H₅⁴⁺ as a centred tetrahedron: a lower bound from the local energy of a combination of Slater functions

An electron moves around these fixed nuclei, with positions (x, y, z) in bohr:
  1: charge 1 at (0, 0, 0)
  2: charge 1 at (1.47, 0, 1.04)
  3: charge 1 at (0, 1.47, −1.04)
  4: charge 1 at (0, −1.47, −1.04)
  5: charge 1 at (−1.47, 0, 1.04)
E is the ground-state energy. In atomic units, without the constant repulsion between the nuclei, H = −∇²/2 + V, where V is the sum over the nuclei of −(charge)/(distance from the nucleus). Write Δ for ∇².
A variational calculation with many Gaussians gives E ≈ −2.6729 (computed). The task is to prove a lower bound without a basis set.

Terms that are alike share a coefficient, and are written as sums:
  Σ is over all the nuclei
  Σ_A is over nucleus 1
  Σ_B is over nuclei 2, 3, 4 and 5
  Σ_K is over the pairs (1, 2), (1, 3), (1, 4) and (1, 5), 1.8 apart
Inside a sum, a is the electron's distance from the first nucleus and b from the second. So |∇a| = 1 and Δa = 2/a, and c = ∇a·∇b is the cosine of the angle between the directions to the two nuclei. Also r² = x² + y² + z².

For a positive function P, which may have cusps but no kink across a surface, the local energy of φ = P is
  W = Hφ/φ = V − ΔP/(2P).
For any state ψ, integration by parts gives ⟨ψ|H − W|ψ⟩ = ∫|∇ψ − ψ∇φ/φ|²/2 ≥ 0, so E ≥ inf W (Barta's inequality). If P is a linear combination of fixed functions, W ≥ a given bound is one linear constraint on the coefficients for each point, so the best bound comes from linear programs, and needs no integrals. Only a few constraints are active. Adding a multiple of f to P changes W at the rate ((V − W)f − Δf/2)/P. The sum of these rates, weighted by the active constraints' Lagrange multipliers, is the rate at which the best bound starts to change, so it gives the coefficient's sign. The exception is an f that outgrows P far away, as a negative coefficient would then make P negative. Limits are for ε → 0⁺. Where W diverges, the constraint is that its leading coefficient is not negative, and the rates are those of that coefficient. The rates use the printed coefficients. Multipliers and optimized values are only computed. The multipliers add up to 1, apart from those where W diverges, and negligible ones are left out. “Proved” means that P > 0 and W ≥ the bound were verified for all configurations by interval arithmetic on boxes, with 1/r as a coordinate far away, and with each pole bounded through its coefficient. Proved bounds are rounded down, and the gaps and their percentages come from the bounds and E as printed.

Far away, W tends to −k²/2 if P falls off as exp(−kr), so the bound can only approach E if k ≤ √(−2E) ≈ 2.31. Start with equal orbitals on all the nuclei, P = Σ(exp(−2a)). At a nucleus, W has a pole with coefficient 2/P minus the charge. For one nucleus of each kind:
  nucleus 1: P ≈ 1.109, coefficient 0.803
  nucleus 2: P ≈ 1.036, coefficient 0.931
No pole is negative, and E ≥ −3.49 is proved, which leaves a gap of 0.82 to the computed E. W is lowest at (0, 0, 1.1), 1.1 from nucleus 1, which is constraint (1).

Each new term comes from a scan of simple ones, with exponents and constants sized from the variational calculation. Every candidate in turn is added, with all the coefficients roughly optimized, and is set aside if that fails or makes them very large. One of the rest is picked by how close its bound comes to the computed E, with a penalty for a long formula. The other candidates shown are sampled afterwards, favouring those that gain, but leaving out any that beat it or nearly tie. Pairs of the candidates shown are tried too, though some may be skipped. A pair is kept only if it looks clearly better than those tried that include the term picked and have no tiny coefficient. The search also tries dropping a term that it added earlier. These tries are reported only when they are adopted.

Round 1. About 50 candidates are tried for a term βf, including these:
  f = r² exp(−2√(3 + r²)), Δf = (6 + 4r⁴/(3 + r²) + 2r⁴/((3 + r²)√(3 + r²)) − 14r²/√(3 + r²)) exp(−2√(3 + r²)). It outgrows P far away, so β ≥ 0.
  f = r² exp(−2√(1 + r²)), Δf = (6 + 4r⁴/(1 + r²) + 2r⁴/((1 + r²)√(1 + r²)) − 14r²/√(1 + r²)) exp(−2√(1 + r²)). It outgrows P far away, so β ≥ 0.
  f = Σ_K(exp(−1.6a − 0.4b)), Δf = Σ_K((−3.2/a − 0.8/b + 0.16(17 + 8c)) exp(−1.6a − 0.4b)).
  f = Σ_B(a² exp(−6a)), Δf = Σ_B((6 − 36a + 36a²) exp(−6a)).
  f = Σ_K(exp(−a − b)), Δf = Σ_K((−2/a − 2/b + 2 + 2c) exp(−a − b)).
With all the coefficients optimized again:
  f | rate at (1) | best β | bound
  r² exp(−2√(3 + r²)) | 0.058 | 0.42 | −3.48
  r² exp(−2√(1 + r²)) | 0.33 | 0.11 | −3.46
  Σ_K(exp(−1.6a − 0.4b)) | 0.75 | 1.8 | −3.18
  Σ_B(a² exp(−6a)) | −0.019 | −6.2 | −3.39
  Σ_K(exp(−a − b)) | 0.65 | 30 | −2.89
Keep Σ_K(exp(−a − b)), so that P = Σ(exp(−2a)) + β Σ_K(exp(−a − b)).
With β = 30, E ≥ −2.89 is proved, which leaves a gap of 0.22.
At the optimum, the active constraints are:
  (1) (0, 1.2, 0.8), 1.4 from nucleus 1: multiplier 0.96
  (2) (0, 1.7, −1.2), 0.28 from nucleus 3: multiplier 0.04

Round 2. About 50 candidates are tried for a term γf, including these:
  f = exp(−2√(3 + r²)), Δf = (4r²/(3 + r²) + 2r²/((3 + r²)√(3 + r²)) − 6/√(3 + r²)) exp(−2√(3 + r²)).
  f = Σ_A(exp(−2a)/(3 + a)), Δf = Σ_A((−4/(a(3 + a)) + 4/(3 + a) − 2/(a(3 + a)²) + 4/(3 + a)² + 2/(3 + a)³) exp(−2a)).
  f = Σ_B(a³ exp(−2a)), Δf = Σ_B((12a − 16a² + 4a³) exp(−2a)). It outgrows P far away, so γ ≥ 0.
  f = Σ_K((a + b)² exp(−a − b)), Δf = Σ_K((4(a + b)/a − 2(a + b)²/a + 4(a + b)/b − 2(a + b)²/b + 4(1 + c) − 8(1 + c)(a + b) + 2(1 + c)(a + b)²) exp(−a − b)). It outgrows P far away, so γ ≥ 0.
  f = exp(−3√(1 + r²)), Δf = (9r²/(1 + r²) + 3r²/((1 + r²)√(1 + r²)) − 9/√(1 + r²)) exp(−3√(1 + r²)).
  f = Σ_K(exp(−1.5a − 1.5b)), Δf = Σ_K((−3/a − 3/b + 4.5 + 4.5c) exp(−1.5a − 1.5b)).
With all the coefficients optimized again:
  f | rates at (1), (2) | weighted sum | best γ | bound
  exp(−2√(3 + r²)) | 0.0019, −0.0027 | 0.0017 | 24 | −2.784
  Σ_A(exp(−2a)/(3 + a)) | −0.0023, −0.0027 | −0.0023 | −2.0 | −2.883
  Σ_B(a³ exp(−2a)) | 0.11, −0.26 | 0.095 | 0.52 | −2.852
  Σ_K((a + b)² exp(−a − b)) | 0.29, −0.35 | 0.26 | 0.35 | −2.820
  exp(−3√(1 + r²)) | −0.0011, −0.0011 | −0.0011 | −23 | −2.865
  Σ_K(exp(−1.5a − 1.5b)) | −0.0069, −0.0055 | −0.0068 | −6.6 | −2.768
Keep Σ_K(exp(−1.5a − 1.5b)), so that P = Σ(exp(−2a)) + β Σ_K(exp(−a − b)) + γ Σ_K(exp(−1.5a − 1.5b)).
With γ = −6.6 and β = 8.7, E ≥ −2.769 is proved, which leaves a gap of 0.096.
At the optimum, the active constraints are:
  (1) (0, 1.2, 0.8), 1.4 from nucleus 1: multiplier 0.61
  (2) (0.26, 0, 0.19), 0.32 from nucleus 1: multiplier 0.39

Round 3. About 50 candidates are tried for a term δf, including these:
  f = Σ_K(b² exp(−2a)), Δf = Σ_K((6 − 4b²/a + 4b² − 8bc) exp(−2a)). It outgrows P far away, so δ ≥ 0.
  f = Σ_K(a² exp(−2b)), Δf = Σ_K((6 − 4a²/b + 4a² − 8ac) exp(−2b)). It outgrows P far away, so δ ≥ 0.
  f = Σ_K((a + b)² exp(−a − b)). It outgrows P far away, so δ ≥ 0.
  f = Σ_B(exp(−3a)), Δf = Σ_B((9 − 6/a) exp(−3a)).
  f = Σ_B(a exp(−3a)), Δf = Σ_B((2/a − 12 + 9a) exp(−3a)).
  f = Σ_A(a exp(−6a)), Δf = Σ_A((2/a − 24 + 36a) exp(−6a)).
  f = Σ_A(exp(−2a)/(3 + a)).
With all the coefficients optimized again:
  f | rates at (1), (2) | weighted sum | best δ | bound
  Σ_K(b² exp(−2a)) | 0.11, 2.2 | 0.93 | 0.12 | −2.727
  Σ_K(a² exp(−2b)) | −0.14, −0.11 | −0.13 | no gain (meaning under about 1% of what is left to gain)
  Σ_K((a + b)² exp(−a − b)) | 0.89, −1.1 | 0.11 | no gain
  Σ_B(exp(−3a)) | −0.028, −0.030 | −0.029 | −0.27 | −2.760
  Σ_B(a exp(−3a)) | −0.028, −0.037 | −0.032 | −1.1 | −2.734
  Σ_A(a exp(−6a)) | −0.0025, 0.089 | 0.033 | no gain
  Σ_A(exp(−2a)/(3 + a)) | −0.0098, 0.081 | 0.026 | 3.3 | −2.734
Keep Σ_K(b² exp(−2a)), so that P = Σ(exp(−2a)) + β Σ_K(exp(−a − b)) + γ Σ_K(exp(−1.5a − 1.5b)) + δ Σ_K(b² exp(−2a)).
With δ = 0.12, γ = −13 and β = 17.4, E ≥ −2.728 is proved, which leaves a gap of 0.055.
At the optimum, the active constraints are:
  (1) (0, 1, 0.7), 1.2 from nucleus 1: multiplier 0.56
  (2) (0, 0.4, −0.3), 0.50 from nucleus 1: multiplier 0.42
  (3) (0, 1.38, −0.98), 0.11 from nucleus 3: multiplier 0.02

Round 4. So far k = 2. Try other values in P = Σ(exp(−ka)) + β Σ_K(exp(−0.5ka − 0.5kb)) + γ Σ_K(exp(−1.5a − 1.5b)) + δ Σ_K(b² exp(−ka)), optimizing the coefficients for each:
  k = 1.6: −2.857
  k = 1.8: −2.780
  k = 2: −2.727
  k = 2.1: −2.758
  k = 2.3: −2.911
So k stays at 2.

Round 5. About 45 candidates are tried for a term ηf, including these:
  f = Σ_B(exp(−2a)/(1 + a)), Δf = Σ_B((−4/(a(1 + a)) + 4/(1 + a) − 2/(a(1 + a)²) + 4/(1 + a)² + 2/(1 + a)³) exp(−2a)).
  f = Σ_K(b exp(−2a)), Δf = Σ_K((2/b − 4b/a + 4b − 4c) exp(−2a)).
  f = Σ_K((b − a) exp(−2b)), Δf = Σ_K((−2/a + 2/b − 8 + 4a/b − 4a + 4b + 4c) exp(−2b)).
  f = exp(−2√(3 + r²)).
With all the coefficients optimized again:
  f | rates at (1), (2), (3) | weighted sum | best η | bound
  Σ_B(exp(−2a)/(1 + a)) | −0.018, −0.022, 2.9 | 0.039 | 3.4 | −2.717
  Σ_K(b exp(−2a)) | −0.0541, 0.144, −0.835 | 0.013 | no gain
  Σ_K((b − a) exp(−2b)) | 0.028, 0.030, −4.2 | −0.056 | −0.25 | −2.723
  exp(−2√(3 + r²)) | 0.0027, −0.00024, −0.018 | 0.0011 | 36 | −2.707
Keep exp(−2√(3 + r²)), so that P = Σ(exp(−2a)) + β Σ_K(exp(−a − b)) + γ Σ_K(exp(−1.5a − 1.5b)) + δ Σ_K(b² exp(−2a)) + η exp(−2√(3 + r²)).
With η = 36, δ = 0.18, γ = −5 and β = 11, E ≥ −2.709 is proved, which leaves a gap of 0.036.
At the optimum, the active constraints are:
  (1) (0.5, 0, −0.3), 0.58 from nucleus 1: multiplier 0.87
  (2) (0, 1.05, −1.19), 0.45 from nucleus 3: multiplier 0.13

Round 6. About 45 candidates are tried for a term ζf, including these:
  f = Σ_K(exp(−3a − 3b)), Δf = Σ_K((−6/a − 6/b + 18 + 18c) exp(−3a − 3b)).
  f = Σ_A(a² exp(−6a)), Δf = Σ_A((6 − 36a + 36a²) exp(−6a)).
  f = exp(−3√(1 + r²)).
One more from the sample is left out, because its weighted sum of rates is unreliable.
With all the coefficients optimized again:
  f | rates at (1), (2) | weighted sum | best ζ | bound
  Σ_K(exp(−3a − 3b)) | −0.0021, 0.0014 | −0.0016 | −3.1 | −2.703
  Σ_A(a² exp(−6a)) | 0.0053, −0.00065 | 0.0045 | 2.3 | −2.694
  exp(−3√(1 + r²)) | 0.0068, −0.0037 | 0.0054 | 2.2 | −2.700
Keep Σ_A(a² exp(−6a)), so that P = Σ(exp(−2a)) + β Σ_K(exp(−a − b)) + γ Σ_K(exp(−1.5a − 1.5b)) + δ Σ_K(b² exp(−2a)) + η exp(−2√(3 + r²)) + ζ Σ_A(a² exp(−6a)).
With ζ = 2.3, η = 35, δ = 0.13, γ = −5.6 and β = 11, E ≥ −2.696 is proved, which leaves a gap of 0.023.
At the optimum, the active constraints are:
  (1) (0, 0, −1.6), 1.6 from nuclei 1, 3 and 4: multiplier 0.66
  (2) (0.5, 0, −0.3), 0.58 from nucleus 1: multiplier 0.16
  (3) (1.2, 0, 0.8), 0.36 from nucleus 2: multiplier 0.13
  (4) (0.2, 0, −0.1), 0.22 from nucleus 1: multiplier 0.05

Round 7. About 40 candidates are tried for a term κf, including these:
  f = Σ_K((a − b) exp(−2a)), Δf = Σ_K((2/a − 2/b − 8 + 4b/a + 4a − 4b + 4c) exp(−2a)).
  f = Σ_K((b − a) exp(−2b)).
  f = Σ_K((b² − a²) exp(−3b)), Δf = Σ_K((6a²/b − 18b − 9a² + 12ac + 9b²) exp(−3b)).
  f = Σ_A(a² exp(−2a)), Δf = Σ_A((6 − 12a + 4a²) exp(−2a)).
With all the coefficients optimized again:
  f | rates at (1), (2), (3), (4) | weighted sum | best κ | bound
  Σ_K((a − b) exp(−2a)) | 0.11, 0.015, 0.24, −2.3 | −0.0088 | no gain
  Σ_K((b − a) exp(−2b)) | 0.066, 0.012, 0.0073, −0.024 | 0.045 | 0.16 | −2.6860
  Σ_K((b² − a²) exp(−3b)) | 0.068, −0.0011, 0.77, −0.025 | 0.14 | 0.040 | −2.6888
  Σ_A(a² exp(−2a)) | 0.047, −0.035, −0.045, −0.16 | 0.012 | 0.070 | −2.6938
Keep Σ_K((b − a) exp(−2b)), so that P = Σ(exp(−2a)) + β Σ_K(exp(−a − b)) + γ Σ_K(exp(−1.5a − 1.5b)) + δ Σ_K(b² exp(−2a)) + η exp(−2√(3 + r²)) + ζ Σ_A(a² exp(−6a)) + κ Σ_K((b − a) exp(−2b)).
With κ = 0.16, ζ = 2.4, η = 29.6, δ = 0.083, γ = −3 and β = 5.55, E ≥ −2.6862 is proved, which leaves a gap of 0.013.

In all, P = Σ(exp(−2a)) + 5.55 Σ_K(exp(−a − b)) − 3 Σ_K(exp(−1.5a − 1.5b)) + 0.083 Σ_K(b² exp(−2a)) + 29.6 exp(−2√(3 + r²)) + 2.4 Σ_A(a² exp(−6a)) + 0.16 Σ_K((b − a) exp(−2b))
gives E ≥ −2.6862. The gap is 0.50% of the binding energy, −E.